From DQ towards DQG, one inequality at a time: tetrafluorohydrazine (N₂F₄) with its F1–N1–N2–F3 dihedral at 120°, (6e, 6o)

The model geometry is C2, with these bond lengths in Å: N1–F1, N2–F3 1.42; N1–F2, N2–F4 1.36; N1–N2 1.30. Angles: F1–N1–N2 118°, F2–N1–N2 110°. Dihedrals: F1–N1–N2–F3 −41°, F2–N1–N2–F3 77°. From there the two halves turn rigidly about N1–N2, until the dihedral F1–N1–N2–F3 is 120°. H is the Coulomb Hamiltonian of 6 electrons in the 6 natural orbitals of a ¹A CASSCF/6-31G solution, with 22 inner orbitals (11 a, 11 b) kept full. This finite model is defined by its integrals in double precision, and its lower bounds say nothing about the continuum.

Orbitals (C2 labels; main atomic weights):
1 (a): σ(N1–N2); N 2p 86%, N 2s 9%
2 (a): σ(N1–F2, N2–F4); F2/F4 2p 57%, N 2p 40%
3 (b): σ(N1–F2, N2–F4); F2/F4 2p 65%, N 2p 28%
4 (a): σ*(N1–F2, N2–F4); N 2p 39%, F2/F4 2p 38%
5 (b): σ*(N1–F2, N2–F4); N 2p 39%, F2/F4 2p 32%
6 (b): σ*(N1–N2); N 2p 73%, N 2s 18%

The determinant Φ with occupations |222000⟩ lies at −506.0748 hartree. E is H's lowest singlet eigenvalue, in millihartree (mEh) from there, and −E will be called the correlation energy. Starting from the DQ lower bound, how much does each short violated inequality of type G buy?

Energy bounds are rounded outwards (lower ones down, upper ones up). The gaps and percentages that follow come from the printed numbers.

⟨H⟩ is linear in the one- and two-electron density matrices (the moments), so its minimum under conditions that every state obeys is a lower bound, here certified in interval arithmetic. The minimizing moments are called the optimum. With annihilators a, occupations n = a†a and their total N, ⟨B†B⟩ ≥ 0 for any linear combination B of monomials aa (D), a†a† (Q) or a†a (G). The moments are spin-invariant, and obey the sum rules ⟨X(N − 6)⟩ = ⟨XS_z⟩ = 0 for X = 1 or a†a.

Full CI (92 ¹A functions) gives a state Ψ with the leading weights |222000⟩ 0.943, |211110⟩ 0.021, |202200⟩ 0.0068, |220200⟩ 0.0066, |220020⟩ 0.0056, |022002⟩ 0.0050 and occupations 1.979, 1.953, 1.951, 0.052, 0.046, 0.019. Ψ proves E ≤ −104.34 and is numerically exact, so a lower bound's gap to that is its own slack. DQ gives E ≥ −262.2, a gap of 151% of the correlation energy, and DQG gives E ≥ −108.99 (4.5%, in 0.08 s). Each step below finds a few monomials that expose a violation in the last optimum, imposes the condition on all their combinations (a small block of its matrix), and minimizes again. Progress is given as a share of the way from DQ to DQG. Moments are uncertified, and those of the DQ optimum include the occupations 1.916, 1.869, 1.868, 0.132, 0.130, 0.085.

Step 1. The optimum violates G on orbitals 2, 3 [σ(N1–F2, N2–F4)] and 4, 5 [σ*(N1–F2, N2–F4)]. Take B₁ = a†₅↑a₃↑, B₂ = a†₄↓a₂↓ and B₃ = a†₂↑a₄↑.
rounded mean of | Ψ | DQ
B₁†B₁ = n₃↑(1−n₅↑) = n₃↑ − n₃↑n₅↑ | 0.965 | 0.934
B₂†B₂ = n₂↓(1−n₄↓) = n₂↓ − n₂↓n₄↓ | 0.964 | 0.934
B₃†B₃ = (1−n₂↑)n₄↑ = n₄↑ − n₂↑n₄↑ | 0.014 | 0.066
B₁†B₂ = a†₃↑a₅↑a†₄↓a₂↓ = −a†₃↑a†₄↓a₅↑a₂↓ | 0.002 | 0.001
B₁†B₃ = a†₃↑a₅↑a†₂↑a₄↑ = a†₂↑a†₃↑a₅↑a₄↑ | −0.010 | −0.238
B₂†B₃ = a†₂↓a₄↓a†₂↑a₄↑ = a†₂↑a†₂↓a₄↓a₄↑ | −0.082 | −0.254
For B = B₁ + B₂ + 3B₃, the last column gives ⟨B†B⟩ = 0.934 + 0.934 + 9×0.066 + 2×0.001 − 6×0.238 − 6×0.254 = −0.488, against 1.507 in Ψ. Then E ≥ −258.2, up by 4.0, and 2.6% of the way.

Step 2. The optimum violates G on orbitals 2, 3 [σ(N1–F2, N2–F4)] and 4, 5 [σ*(N1–F2, N2–F4)]. Take B₁ = a†₂↑a₃↑ and B₂ = a†₄↓a₅↓.
rounded mean of | Ψ | after step 1
B₁†B₁ = (1−n₂↑)n₃↑ = n₃↑ − n₂↑n₃↑ | 0.023 | 0.009
B₂†B₂ = (1−n₄↓)n₅↓ = n₅↓ − n₄↓n₅↓ | 0.022 | 0.006
B₁†B₂ = a†₃↑a₂↑a†₄↓a₅↓ = a†₃↑a†₄↓a₅↓a₂↑ | −0.011 | −0.042
In the last column the cross term's size exceeds the Cauchy–Schwarz limit √(0.009×0.006) = 0.007. For B = B₁ + B₂, ⟨B†B⟩ = 0.009 + 0.006 − 2×0.042 = −0.069, against 0.023 in Ψ. Then E ≥ −257.1, up by 1.1, and 3.3% of the way.

Step 3. The optimum violates G on orbitals 1 [σ(N1–N2)], 2, 3 [σ(N1–F2, N2–F4)], 4, 5 [σ*(N1–F2, N2–F4)] and 6 [σ*(N1–N2)]. Take B₁ = a†₅↑a₂↑, B₂ = a†₃↑a₄↑ and B₃ = a†₁↑a₆↑.
rounded mean of | Ψ | after step 2
B₁†B₁ = n₂↑(1−n₅↑) = n₂↑ − n₂↑n₅↑ | 0.963 | 0.934
B₂†B₂ = (1−n₃↑)n₄↑ = n₄↑ − n₃↑n₄↑ | 0.013 | 0.049
B₃†B₃ = (1−n₁↑)n₆↑ = n₆↑ − n₁↑n₆↑ | 0.008 | 0.042
B₁†B₂ = a†₂↑a₅↑a†₃↑a₄↑ = −a†₂↑a†₃↑a₅↑a₄↑ | 0.010 | 0.197
B₁†B₃ = a†₂↑a₅↑a†₁↑a₆↑ = −a†₁↑a†₂↑a₆↑a₅↑ | 0.017 | 0.162
B₂†B₃ = a†₄↑a₃↑a†₁↑a₆↑ = −a†₁↑a†₄↑a₆↑a₃↑ | −0.004 | −0.009
For B = B₁ − 2B₂ − 2B₃, the last column gives ⟨B†B⟩ = 0.934 + 4×0.049 + 4×0.042 − 4×0.197 − 4×0.162 − 8×0.009 = −0.210, against 0.907 in Ψ. Then E ≥ −254.3, up by 2.8, and 5.2% of the way.

Step 4. The optimum violates G on orbitals 1 [σ(N1–N2)] and 3 [σ(N1–F2, N2–F4)]. Take B₁ = a†₁↑a₃↑ and B₂ = a†₁↓a₃↓.
rounded mean of | Ψ | after step 3
B₁†B₁ = (1−n₁↑)n₃↑ = n₃↑ − n₁↑n₃↑ | 0.010 | −0.004
B₂†B₂ = (1−n₁↓)n₃↓ = n₃↓ − n₁↓n₃↓ | 0.010 | −0.004
B₁†B₂ = a†₃↑a₁↑a†₁↓a₃↓ = −a†₁↓a†₃↑a₃↓a₁↑ | 0.001 | −0.010
The last column's −0.004 for B₁ is already impossible, and the cross term makes it worse. For B = B₁ + B₂, ⟨B†B⟩ = −0.004 − 0.004 − 2×0.010 = −0.028, against 0.022 in Ψ. Then E ≥ −254.1, up by 0.2, and 5.3% of the way.

Step 5. The optimum violates G on orbitals 1 [σ(N1–N2)], 2, 3 [σ(N1–F2, N2–F4)], 4, 5 [σ*(N1–F2, N2–F4)] and 6 [σ*(N1–N2)]. Take B₁ = a†₁↑a₆↑, B₂ = a†₂↑a₃↑ and B₃ = a†₄↓a₅↓.
rounded mean of | Ψ | after step 4
B₁†B₁ = (1−n₁↑)n₆↑ = n₆↑ − n₁↑n₆↑ | 0.008 | 0.046
B₂†B₂ = (1−n₂↑)n₃↑ = n₃↑ − n₂↑n₃↑ | 0.023 | 0.016
B₃†B₃ = (1−n₄↓)n₅↓ = n₅↓ − n₄↓n₅↓ | 0.022 | 0.009
B₁†B₂ = a†₆↑a₁↑a†₂↑a₃↑ = −a†₂↑a†₆↑a₃↑a₁↑ | 0.000 | 0.030
B₁†B₃ = a†₆↑a₁↑a†₄↓a₅↓ = −a†₄↓a†₆↑a₅↓a₁↑ | 0.000 | 0.019
B₂†B₃ = a†₃↑a₂↑a†₄↓a₅↓ = a†₃↑a†₄↓a₅↓a₂↑ | −0.011 | −0.012
For B = B₁ − B₂ − B₃, the last column gives ⟨B†B⟩ = 0.046 + 0.016 + 0.009 − 2×0.030 − 2×0.019 − 2×0.012 = −0.051, against 0.031 in Ψ. Then E ≥ −253.1, up by 1.0, and 5.9% of the way.

Step 6. The optimum violates G on orbitals 2, 3 [σ(N1–F2, N2–F4)] and 4, 5 [σ*(N1–F2, N2–F4)]. Take B₁ = a†₄↓a₂↓, B₂ = a†₅↓a₃↓ and B₃ = a†₃↑a₅↑.
rounded mean of | Ψ | after step 5
B₁†B₁ = n₂↓(1−n₄↓) = n₂↓ − n₂↓n₄↓ | 0.964 | 0.933
B₂†B₂ = n₃↓(1−n₅↓) = n₃↓ − n₃↓n₅↓ | 0.965 | 0.931
B₃†B₃ = (1−n₃↑)n₅↑ = n₅↑ − n₃↑n₅↑ | 0.012 | 0.047
B₁†B₂ = a†₂↓a₄↓a†₅↓a₃↓ = −a†₂↓a†₅↓a₄↓a₃↓ | 0.012 | 0.005
B₁†B₃ = a†₂↓a₄↓a†₃↑a₅↑ = a†₂↓a†₃↑a₅↑a₄↓ | −0.077 | −0.191
B₂†B₃ = a†₃↓a₅↓a†₃↑a₅↑ = a†₃↑a†₃↓a₅↓a₅↑ | −0.075 | −0.165
For B = B₁ + B₂ + 4B₃, the last column gives ⟨B†B⟩ = 0.933 + 0.931 + 16×0.047 + 2×0.005 − 8×0.191 − 8×0.165 = −0.222, against 0.929 in Ψ. Then E ≥ −251.6, up by 1.5, and 6.9% of the way.

Step 7. The optimum violates G on orbital 4 [σ*(N1–F2, N2–F4)]. For B = a†₄↑a₄↓, B†B = (1−n₄↑)n₄↓ = n₄↓ − n₄↑n₄↓ has the mean 0.012 in Ψ, but −0.008 in that optimum. Then E ≥ −251.4, up by 0.2, and 7.0% of the way.

Step 8. The optimum violates G on orbitals 2, 3 [σ(N1–F2, N2–F4)] and 4, 5 [σ*(N1–F2, N2–F4)]. Take B₁ = a†₅↓a₃↓, B₂ = a†₄↓a₂↓ and B₃ = a†₂↑a₄↑.
rounded mean of | Ψ | after step 7
B₁†B₁ = n₃↓(1−n₅↓) = n₃↓ − n₃↓n₅↓ | 0.965 | 0.928
B₂†B₂ = n₂↓(1−n₄↓) = n₂↓ − n₂↓n₄↓ | 0.964 | 0.923
B₃†B₃ = (1−n₂↑)n₄↑ = n₄↑ − n₂↑n₄↑ | 0.014 | 0.053
B₁†B₂ = a†₃↓a₅↓a†₄↓a₂↓ = −a†₃↓a†₄↓a₅↓a₂↓ | 0.012 | 0.006
B₁†B₃ = a†₃↓a₅↓a†₂↑a₄↑ = a†₂↑a†₃↓a₅↓a₄↑ | −0.077 | −0.187
B₂†B₃ = a†₂↓a₄↓a†₂↑a₄↑ = a†₂↑a†₂↓a₄↓a₄↑ | −0.082 | −0.158
For B = B₁ + B₂ + 5B₃, the last column gives ⟨B†B⟩ = 0.928 + 0.923 + 25×0.053 + 2×0.006 − 10×0.187 − 10×0.158 = −0.262, against 0.713 in Ψ. Then E ≥ −250.5, up by 0.9, and 7.6% of the way.

Step 9. The optimum violates G on orbital 1 [σ(N1–N2)]. For B = a†₁↑a₁↓, B†B = (1−n₁↑)n₁↓ = n₁↓ − n₁↑n₁↓ has the mean 0.002 in Ψ, but −0.004 in that optimum. Then E ≥ −250.4, up by 0.1, and 7.7% of the way.

Step 10. The optimum violates G on orbitals 1 [σ(N1–N2)] and 2 [σ(N1–F2, N2–F4)]. Take B₁ = a†₂↑a₂↓ and B₂ = a†₁↑a₁↓.
rounded mean of | Ψ | after step 9
B₁†B₁ = (1−n₂↑)n₂↓ = n₂↓ − n₂↑n₂↓ | 0.012 | 0.007
B₂†B₂ = (1−n₁↑)n₁↓ = n₁↓ − n₁↑n₁↓ | 0.002 | 0.000
B₁†B₂ = a†₂↓a₂↑a†₁↑a₁↓ = a†₁↑a†₂↓a₂↑a₁↓ | −0.001 | −0.008
In the last column B₂ has a mean square of about zero, which by Cauchy–Schwarz leaves no room for such a cross term. For B = B₁ + B₂, ⟨B†B⟩ = 0.007 + 0.000 − 2×0.008 = −0.009, against 0.012 in Ψ. Then E ≥ −250.1, up by 0.3, and 7.9% of the way.

Some later steps, taken in the same way:
step | type | the block's lowest eigenvalue | E ≥ | of the way | gap over −E
15 | G | −0.0043 | −249.0 | 8.6% | 139%
20 | G | −0.0016 | −248.3 | 9.1% | 138%
30 | G | −0.00052 | −248.1 | 9.2% | 138%
34 | G | −0.00011 | −248.1 | 9.2% | 138%

At step 10, withdrawing the block of step 1, 2, 3, 4, 5, 6, 7, 8, 9 or 10 would cost under 0.1, under 0.1, 4.4, under 0.1, 2.4, 0.4, under 0.1, 1.0, under 0.1 or 0.3 mEh. After step 34 the search finds nothing more to add. After step 34, the whole matrix still has an eigenvalue of −0.21 in G.